H₂⁺ at a bond length of 3 in a trap: a lower bound from the local energy, built term by term

An electron moves around two fixed nuclei on the z axis: A, of charge 1, at z = −1.5, and B, of charge 1, at z = 1.5. Its distances are a from A, b from B and r from the origin. A harmonic trap of frequency 1.5 is centred on the origin. E is the ground-state energy. In atomic units, without the constant Coulomb energy between A and B,
  H = −∇²/2 + V, with V = −1/a − 1/b + 9r²/8.
A large variational calculation gives E ≈ 0.89076 (computed). The task is to prove a lower bound without a basis set.

Use the prolate spheroidal coordinates λ = (a + b)/3 and μ = (a − b)/3, and let p = λ² − μ², so that λ ≥ 1, −1 ≤ μ ≤ 1 and V = 81(−1 + λ² + μ²)/32 − 4λ/(3p). The lowest state is unique and has no nodes, so it is a function of λ and μ that is even in μ. With Δ = ∇²,
  |∇λ|² = 4(λ² − 1)/(9p), |∇μ|² = 4(1 − μ²)/(9p), ∇λ·∇μ = 0, Δλ = 8λ/(9p), Δμ = −8μ/(9p).

The local energy of φ = exp(−S) is
  W = Hφ/φ = V + ΔS/2 − |∇S|²/2.
For any state ψ of this form, integration by parts gives ⟨ψ|H − W|ψ⟩ = ∫|∇ψ − ψ∇φ/φ|²/2 ≥ 0, so E ≥ inf W (Barta's inequality). Here S must be finite inside the region. It may have cusps, but no kink across a surface, which would add a delta function to W. W is concave in the coefficients of S, so optimizing them is a convex problem with one constraint for each configuration, and only a few constraints are active. Adding a multiple of f to S changes W at the rate Δf/2 − ∇S·∇f. It can raise the best bound by at most its coefficient times the sum of these rates, weighted by the active constraints' Lagrange multipliers. Limits are for ε → 0⁺. Where W diverges, the constraint is that its leading coefficient is not negative, and the rates are those of that coefficient. The rates use the printed coefficients. Multipliers and optimized values are only computed. The multipliers add up to 1, apart from those where W diverges, and negligible ones are left out. “Proved” means that W ≥ the bound, with its denominators cleared, was verified rigorously for all configurations by Bernstein subdivision. Proved bounds are rounded down, and the gaps and their percentages come from the bounds and E as printed.

Start with S = αλ, for which
  W = −2α²(λ² − 1)/(9p) + 81(−1 + λ² + μ²)/32 + 4(α − 3)λ/(9p).
With α = 4, E ≥ 0.31 is proved, which leaves a gap of 0.58 to the computed E.
At the optimum, the active constraint is:
  (1) λ = 1.128, μ = 0 (in the midplane): multiplier 1
Constraint (1) lies on μ = 0, where
  W = −2α²(λ² − 1)/(9λ²) + 4(α − 3)/(9λ) + 81(λ² − 1)/32.

Each new term comes from a scan of simple ones, with constants sized from the variational wave function. Every candidate in turn is added, with all the coefficients roughly optimized, and one is picked by how much of the gap it closes, with a penalty for a long Δf. The other candidates shown are sampled afterwards, favouring those that gain, but leaving out any that beat it or nearly tie. Pairs of the candidates shown are tried too, though some may be skipped. A pair is kept only if it looks clearly better than those tried that include the term picked and have no tiny coefficient. The search also tries dropping a term that it added earlier, or changing any constant in it. These tries are reported only when they are adopted.

Round 1. About 40 candidates are tried for a term βf, including these:
  f = μ²/λ, Δf = 8(1/λ − μ²/λ³ − 3μ²/λ)/(9p).
  f = μ²/(3 + λ), Δf = (8(1 − 3μ²)/(3 + λ) − 8λμ²/(3 + λ)² + 8μ²(λ² − 1)/(3 + λ)³)/(9p).
  f = ln(λ² + μ²), Δf = 8(2 + λ² + μ²)/(9(λ² + μ²)²).
  f = ln(0.5 + μ²), Δf = (8(1 − 3μ²)/(0.5 + μ²) + 16(μ⁴ − μ²)/(0.5 + μ²)²)/(9p).
  f = 1/λ, Δf = −8/(9λ³p).
Two more from the sample are left out, because their weighted sums of rates are unreliable.
With all the coefficients optimized again:
  f | rate at (1) | best β | bound
  μ²/λ | 0.31 | 0.37 | 0.43
  μ²/(3 + λ) | 0.085 | 1.4 | 0.44
  ln(λ² + μ²) | 0.22 | 0.58 | 0.43
  ln(0.5 + μ²) | 0.70 | 0.42 | 0.60
  1/λ | 0.056 | 1.9 | 0.43
Keep ln(0.5 + μ²), so that S = αλ + β ln(0.5 + μ²).
With β = 0.41 and α = 4, E ≥ 0.59 is proved, which leaves a gap of 0.30.
At the optimum, the active constraints are:
  (1) λ = 1.132, μ = 0.21 (1.4 from B): multiplier 0.84
  (2) λ = 1.134, μ = 1 (on the axis, 0.20 from B): multiplier 0.16
Constraint (2) lies on μ = 1, where
  W = −2α²/9 + 81λ²/32 − 16β/(27(λ² − 1)) + 4(α − 3)λ/(9(λ² − 1)).

Round 2. About 40 candidates are tried for a term γf, including these:
  f = μ²/λ.
  f = λ², Δf = 8(3λ² − 1)/(9p).
  f = 1/(1.3 + μ) + 1/(1.3 − μ), Δf = (8μ/(1.3 + μ)² + 8(1 − μ²)/(1.3 + μ)³ − 8μ/(1.3 − μ)² + 8(1 − μ²)/(1.3 − μ)³)/(9p).
  f = ln(λ² + μ²).
  f = 1/λ.
  f = μ²/(3 + λ).
  f = ln(1 + λ), Δf = 4/(9(λ² − μ²)).
With all the coefficients optimized again:
  f | rates at (1), (2) | weighted sum | best γ | bound
  μ²/λ | 0.24, −2.4 | −0.18 | −0.10 | 0.609
  λ² | 0.11, 0.41 | 0.16 | 1.6 | 0.789
  1/(1.3 + μ) + 1/(1.3 − μ) | 0.29, −17 | −2.5 | −0.016 | 0.621
  ln(λ² + μ²) | 0.12, −1.4 | −0.12 | −0.53 | 0.625
  1/λ | 0.068, 0.32 | 0.11 | 1.9 | 0.751
  μ²/(3 + λ) | 0.064, −0.74 | −0.065 | −0.38 | 0.611
  ln(1 + λ) | −0.010, −0.056 | −0.017 | −13 | 0.774
Keep λ², so that S = αλ + β ln(0.5 + μ²) + γλ².
With γ = 1.58, β = 0.6 and α = 0.7, E ≥ 0.784 is proved, which leaves a gap of 0.11.
At the optimum, the active constraints are:
  (1) λ = 1.229, μ = 0.33 (1.3 from B): multiplier 0.59
  (2) λ = 1, μ = 0.33 (between A and B, 1.0 from B): multiplier 0.41
Constraint (2) lies on λ = 1, where
  W = 81μ²/32 + 4(α + 2γ − 3)/(9(1 − μ²)) − 8βμ²/(9(1 − μ²)(0.5 + μ²)) + 4β/(9(0.5 + μ²)) − 8(β² + β)μ²/(9(0.5 + μ²)²).

Round 3. About 35 candidates are tried for a term δf, including these:
  f = ln(0.2 + μ²), Δf = (8(1 − 3μ²)/(0.2 + μ²) + 16(μ⁴ − μ²)/(0.2 + μ²)²)/(9p).
  f = μ²/λ², Δf = 8(1/λ² − 3μ²/λ⁴ − 2μ²/λ²)/(9p).
  f = μ⁴, Δf = 16(3μ² − 5μ⁴)/(9p).
One more from the sample is left out, because its weighted sum of rates is unreliable.
With all the coefficients optimized again:
  f | rates at (1), (2) | weighted sum | best δ | bound
  ln(0.2 + μ²) | −0.35, −0.54 | −0.43 | −0.10 | 0.827
  μ²/λ² | 0.13, 0.036 | 0.091 | 0.034 | 0.792
  μ⁴ | 0.14, 0.23 | 0.18 | 0.029 | 0.793
Keep ln(0.2 + μ²), so that S = αλ + β ln(0.5 + μ²) + γλ² + δ ln(0.2 + μ²).
With δ = −0.1, γ = 1.58, β = 0.76 and α = 0.687, E ≥ 0.826 is proved, which leaves a gap of 0.065.
At the optimum, the active constraints are:
  (1) λ = 1.233, μ = 0.29 (1.4 from B): multiplier 0.57
  (2) λ = 1.22, μ = 0 (in the midplane): multiplier 0.24
  (3) λ = 1, μ = 0.29 (between A and B, 1.1 from B): multiplier 0.19
  (4) λ = 1 + ε, μ = 1 (at B): εW → 2α/9 − 8β/27 + 4γ/9 − 10δ/27 − 2/3, multiplier 0.82

Round 4. About 35 candidates are tried for a term ηf, including these:
  f = μ²/λ².
  f = μ²/(3 + λ).
  f = ln(1.3 − μ²), Δf = (8(3μ² − 1)/(1.3 − μ²) + 16(μ⁴ − μ²)/(1.3 − μ²)²)/(9p).
  f = μ⁶, Δf = 8(5μ⁴ − 7μ⁶)/(3p).
  f = λμ⁴, Δf = 8λ(2μ² − 3μ⁴)/(3p).
With all the coefficients optimized again:
  f | rates at (1), (2), (3), (4) | weighted sum | best η | bound
  μ²/λ² | 0.14, 0.20, 0.14, −0.89 | −0.58 | no gain (meaning under about 1% of what is left to gain)
  μ²/(3 + λ) | 0.035, 0.071, 0.053, −0.13 | −0.060 | −0.60 | 0.834
  ln(1.3 − μ²) | −0.15, −0.23, −0.23, 1.5 | 1.0 | 0.045 | 0.851
  μ⁶ | 0.027, 0, 0.042, −1.3 | −1.0 | −0.043 | 0.852
  λμ⁴ | 0.14, 0, 0.19, −0.67 | −0.43 | −0.074 | 0.843
Keep μ⁶, so that S = αλ + β ln(0.5 + μ²) + γλ² + δ ln(0.2 + μ²) + ημ⁶.
With η = −0.04, δ = −0.21, γ = 1.59, β = 1.067 and α = 0.653, E ≥ 0.851 is proved, which leaves a gap of 0.040.
At the optimum, the active constraints are:
  (1) λ = 1.23, μ = 0.45 (1.2 from B): multiplier 0.58
  (2) λ = 1, μ = 0 (between A and B, in the midplane): W = 4α/9 + 8β/9 + 8γ/9 + 20δ/9 − 4/3, multiplier 0.31
  (3) λ = 1, μ = 0.45 (between A and B, 0.83 from B): multiplier 0.11
  (4) λ = 1 + ε, μ = 1 (at B): εW → 2α/9 − 8β/27 + 4γ/9 − 10δ/27 − 4η/3 − 2/3, multiplier 0.069

Round 5. Try other constants in the term ln(0.5 + μ²), written as ln(k + μ²):
  k = 0.1: 0.785
  k = 1: 0.873
  k = 3: 0.890
Keep k = 3, so that S = αλ + β ln(3 + μ²) + γλ² + δ ln(0.2 + μ²) + ημ⁶.
With η = −0.162, δ = 0.0021, γ = 1.594, β = 3.5384 and α = 0.6244, E ≥ 0.88966 is proved, which leaves a gap of 0.0011.
At the optimum, the active constraints are:
  (1) λ = 1, μ = 0.18 (between A and B, 1.2 from B): multiplier 0.42
  (2) λ = 1.231, μ = 0.58 (0.98 from B): multiplier 0.37
  (3) λ = 1.231, μ = 0.18 (1.6 from B): multiplier 0.2
  (4) λ = 1, μ = 0.92 (between A and B, 0.12 from B): multiplier 0.01

Round 6. About 25 candidates are tried for a term ζf, including these:
  f = μ⁴.
  f = ln(0.05 + λ²μ²), Δf = (8(λ² − μ²)/(0.05 + λ²μ²) + 16(λ²μ⁴ − λ⁴μ²)/(0.05 + λ²μ²)²)/(9p).
  f = λμ⁴.
  f = ln(0.05 + μ²), Δf = (8(1 − 3μ²)/(0.05 + μ²) + 16(μ⁴ − μ²)/(0.05 + μ²)²)/(9p).
  f = 1/λ², Δf = 8(1/λ² − 3/λ⁴)/(9p).
  f = ln(1 + λ + μ) + ln(1 + λ − μ), Δf = (8(λ − μ)/(1 + λ + μ) + 4(μ² − λ²)/(1 + λ + μ)² + 8(λ + μ)/(1 + λ − μ) + 4(μ² − λ²)/(1 + λ − μ)²)/(9p).
With all the coefficients optimized again:
  f | rates at (1), (2), (3), (4) | weighted sum | best ζ | bound
  μ⁴ | 0.0801, 0.106, 0.0523, −7.50 | 0.0083 | no gain
  ln(0.05 + λ²μ²) | 0.33, −2.9, −1.2, −1.4 | −1.2 | −0.000031 | 0.88971
  λμ⁴ | 0.081, 0.083, 0.064, −5.4 | 0.024 | no gain
  ln(0.05 + μ²) | −0.031, −2.0, −0.020, −6.9 | −0.83 | −0.000076 | 0.88973
  1/λ² | −0.92, 0.70, 0.56, −5.8 | −0.073 | −0.012 | 0.89040
  ln(1 + λ + μ) + ln(1 + λ − μ) | 0.374, −0.385, −0.379, 5.28 | −0.0084 | no gain
Keep 1/λ², so that S = αλ + β ln(3 + μ²) + γλ² + δ ln(0.2 + μ²) + ημ⁶ + ζ/λ².
With ζ = −0.012, η = −0.1619, δ = 0.002, γ = 1.619, β = 3.5403 and α = 0.5521, E ≥ 0.89038 is proved, which leaves a gap of 0.00038.

In all, S = 0.5521λ + 3.5403 ln(3 + μ²) + 1.619λ² + 0.002 ln(0.2 + μ²) − 0.1619μ⁶ − 0.012/λ²
gives E ≥ 0.89038. The gap is 0.065% of the first one. Optimized, all the terms give 0.89040, and leaving out one that was added earlier would give:
  without ln(3 + μ²): 0.696
  without λ²: 0.835
  without ln(0.2 + μ²): 0.88924
  without μ⁶: 0.772